Weighted clusters for the transverse-field Ising antiferromagnet on the frustrated bilayer kagome lattice, J = (1, 1, 0.8), h = 1.5

Spins 1/2 with Pauli matrices X, Y, Z sit on the infinite frustrated bilayer kagome lattice. Its 2D cell has six sites (A1 to A6), and A3(−1,1) is A3 shifted by (−1,1) cells. Each cell's 27 bonds form three symmetry classes:
class 1, J₁ = 1: A1–A3, A1–A3(−1,1), A1–A5, A1–A5(0,1), A2–A4, A2–A4(1,−1), A2–A6, A2–A6(1,0), A3–A5, A3–A5(1,0), A4–A6, A4–A6(0,1) (in a layer, making separate nets)
class 2, J₂ = 1: A1–A4, A2–A3, A5–A6 (rungs, making dimers)
class 3, J₃ = 0.8: A1–A2, A1–A2(−1,1), A1–A6, A1–A6(0,1), A2–A5, A2–A5(1,0), A3–A4, A3–A4(1,−1), A3–A6, A3–A6(1,0), A4–A5, A4–A5(0,1) (diagonals between the layers, making a connected net)
H = Σ J ZᵢZⱼ − h Σ Xᵢ counts each bond once, with h = 1.5. Bound the ground-state energy per site, e.

Bounds are rounded outwards (lower ones down, upper ones up). Gaps and percentages come from the printed numbers.

Let z₁, z₂, z₃ be the means of ⟨ZZ⟩ over each class and x that of ⟨X⟩ over the sites. Then e = 2z₁ + 0.5 z₂ + 1.6 z₃ − 1.5 x. A site's X term anticommutes with its half of its bonds, of norm 4.1. Their squares add, so e ≥ −√(1.5² + 4.1²) ≥ −4.3658.

Any state bounds e from above. These repeat a unit along the given cell vectors, perhaps with commuting or disjoint gates on top, so that interval arithmetic can evaluate them on the infinite lattice.
optimized unit | repeated by | e ≤
six unentangled spins | (1,0) (0,1) | −1.6551
six spins with 27 commuting gates exp(−iθSᶻSᶻ), one a bond, in local axes | (1,0) (0,1) | −1.7800
one 12-site cluster | (1,0) (1,−2) | −1.7409
one 14-site and one 10-site cluster joined by five 4-site gates | (2,−2) (1,1) | −1.7854

For Anderson's cluster bound, spread one cell's total couplings, 12 for z₁, 3 for z₂, 9.6 for z₃ and −9 for x, over the matching terms in a cluster, to make an operator W. Averaged over its symmetry copies, ⟨W⟩ = 6e in the ground state, so e ≥ λ/6 for its lowest eigenvalue λ. The weights can be tuned, and other terms added with weights that cancel over equivalent places, since neither changes that average. These are six of 48 clusters tried with tuned weights, each the best trade-off of bound and simplicity in its size range, except III, picked as a weaker contrast:
I, a 5-site simplex: A1, A2, A4, A5, A6
II, a 6-site simplex: A1, A2, A3, A4, A5, A6
III, a tetrahedron with four of its ten neighbours: A1, A2, A3, A4, A5(1,0), A5(0,1), A6(1,0), A6(0,1)
IV, A1 with eight of its nine neighbours: A1, A3, A5, A5(0,1), A3(−1,1), A2, A6, A6(0,1), A2(−1,1)
V, a class-2 bond with its eight neighbours: A1, A4, A2, A3, A5, A6, A5(0,1), A6(0,1), A2(−1,1), A3(−1,1)
VI, a triangle with nine of its eleven neighbours: A1, A2, A4, A6, A3, A5, A6(0,1), A2(−1,1), A5(0,1), A3(−1,1), A4(1,−1), A1(1,−1)

The table has certified lower bounds on e, with the number of free weights in brackets. The gap is from a row's best bound to the best trial state's energy, relative to that energy's magnitude, 1.7854.
cluster | sites | bonds by class | equal weights | tuned weights | added pair terms | added three-site terms | gap | seconds
I | 5 | 4+2+4 | −2.0974 | −1.9949 (5) | −1.9939 (11) | −1.9868 (34) | 11% | 0.2
II | 6 | 6+3+6 | −1.9598 | none free | none free | none free | 9.8% | <0.1
III | 8 | 6+4+6 | −3.3115 | −3.2832 (4) | −3.2830 (10) | −3.2830 (42) | 84% | 0.5
IV | 9 | 8+4+8 | −2.0680 | −1.9267 (5) | −1.9043 (17) | −1.9002 (82) | 6.4% | 4
V | 10 | 12+5+12 | −1.9595 | −1.8947 (4) | −1.8732 (10) | −1.8714 (33) | 4.8% | 2
VI | 12 | 14+6+14 | −2.0645 | −1.8916 (22) | −1.8718 (80) | not run | 4.8% | 48
On V, tuned weights close 37% of the gap from −1.9595, added pair terms 12% and added three-site terms 1.0%. The 6 sites of II beat the 8 of III by 1.3232.

Number the sites of V from 1 to 10. Each row's terms share its weight evenly.
for | terms | equal weight | mean in a ground state of that W | tuned weight
z₁ | 1–4, 1–5, 1–7, 1–10, 2–3, 2–6, 2–8, 2–9 | 8 | −0.330 | 9
z₁ | 3–6, 4–5, 7–10, 8–9 | 4 | −0.093 | 3
z₂ | 1–2 | 0.6 | 0.592 | 1
z₂ | 3–4, 5–6, 7–8, 9–10 | 2.4 | 0.104 | 2
z₃ | 1–3, 1–6, 1–8, 1–9, 2–4, 2–5, 2–7, 2–10 | 6.4 | −0.300 | 6.9
z₃ | 3–5, 4–6, 7–9, 8–10 | 3.2 | −0.030 | 2.7
x | 1, 2 | −1.8 | 0.611 | −6.2
x | 3, 4, 5, 6, 7, 8, 9, 10 | −7.2 | 0.867 | −2.8
Equal weights let z₁ be −0.330 on 1–4 but −0.093 on the equivalent 3–6. Tuning gives these two terms the weights 1.1 and 0.75, and both means become −0.226 in a mixture of the tuned W's lowest states. With these rounded weights, interval Cholesky factorization proves W ≥ −11.3683, so e ≥ −1.8948. The table's −1.8947 comes from a separate certificate, with the weights tuned to seven decimals.

That optimum still tells apart operators that the lattice makes equivalent. Added terms equalize the set below, the best of up to four tried, using one of the six further free weights.
added terms | mean beforehand | weight
Y₁Y₄, Y₁Y₅, Y₁Y₇, Y₁Y₁₀, Y₂Y₆, Y₂Y₈, Y₂Y₃, Y₂Y₉ | 0.189 | −1.21
Y₃Y₆, Y₄Y₅, Y₈Y₉, Y₇Y₁₀ | 0.331 | 1.21
The eight earlier weights are now 8.13, 3.87, 0.87, 2.13, 7.41, 2.19, −6.03, −2.97. With this rounding, W ≥ −11.2418, so e ≥ −1.8737, a gain of 0.0211. The table's −1.8732 comes from a separate certificate, with all ten free weights tuned to seven decimals.

The best lower bound is the table's entry for V with added three-site terms, whose certificate isn't printed. So −1.8714 ≤ e ≤ −1.7854, which is 0.1303 to 0.2163 below the unentangled state's −1.6551.
uncertified mean | optimum of cluster V | best trial state | difference × coefficient in e
z₁ | −0.2162 | −0.1776 | 0.0772
z₂ | 0.1860 | 0.1018 | −0.0421
z₃ | −0.1754 | −0.1258 | 0.0794
x | 0.8343 | 0.8532 | −0.0284
The last column adds up to 0.0861, which differs from cluster V's gap of 0.0860 owing to rounding.

Retuning cluster V, without added terms, at other values of h gives these bounds, beside its uncertified means:
h | e ≥ | z₁ | z₂ | z₃ | x
0 | −1.0334 | −0.33 | 0.33 | −0.33 | 0.00
0.5 | −1.1796 | −0.32 | 0.40 | −0.30 | 0.53
1 | −1.5011 | −0.27 | 0.32 | −0.24 | 0.73
2 | −2.3263 | −0.19 | 0.11 | −0.14 | 0.89
2.5 | −2.7788 | −0.16 | 0.06 | −0.12 | 0.92
3.5 | −3.7167 | −0.12 | 0.01 | −0.09 | 0.95
Used as a trial state at another h, the original ground state has energy e + (−x)(h − 1.5), which can't be below that row's bound. Since e ≤ −1.7854, h = 3.5 gives x ≤ (−3.7167 + 1.7854)/(−2) ≤ 0.966 and h = 0.5 gives x ≥ (−1.1796 + 1.7854)/1 ≥ 0.605.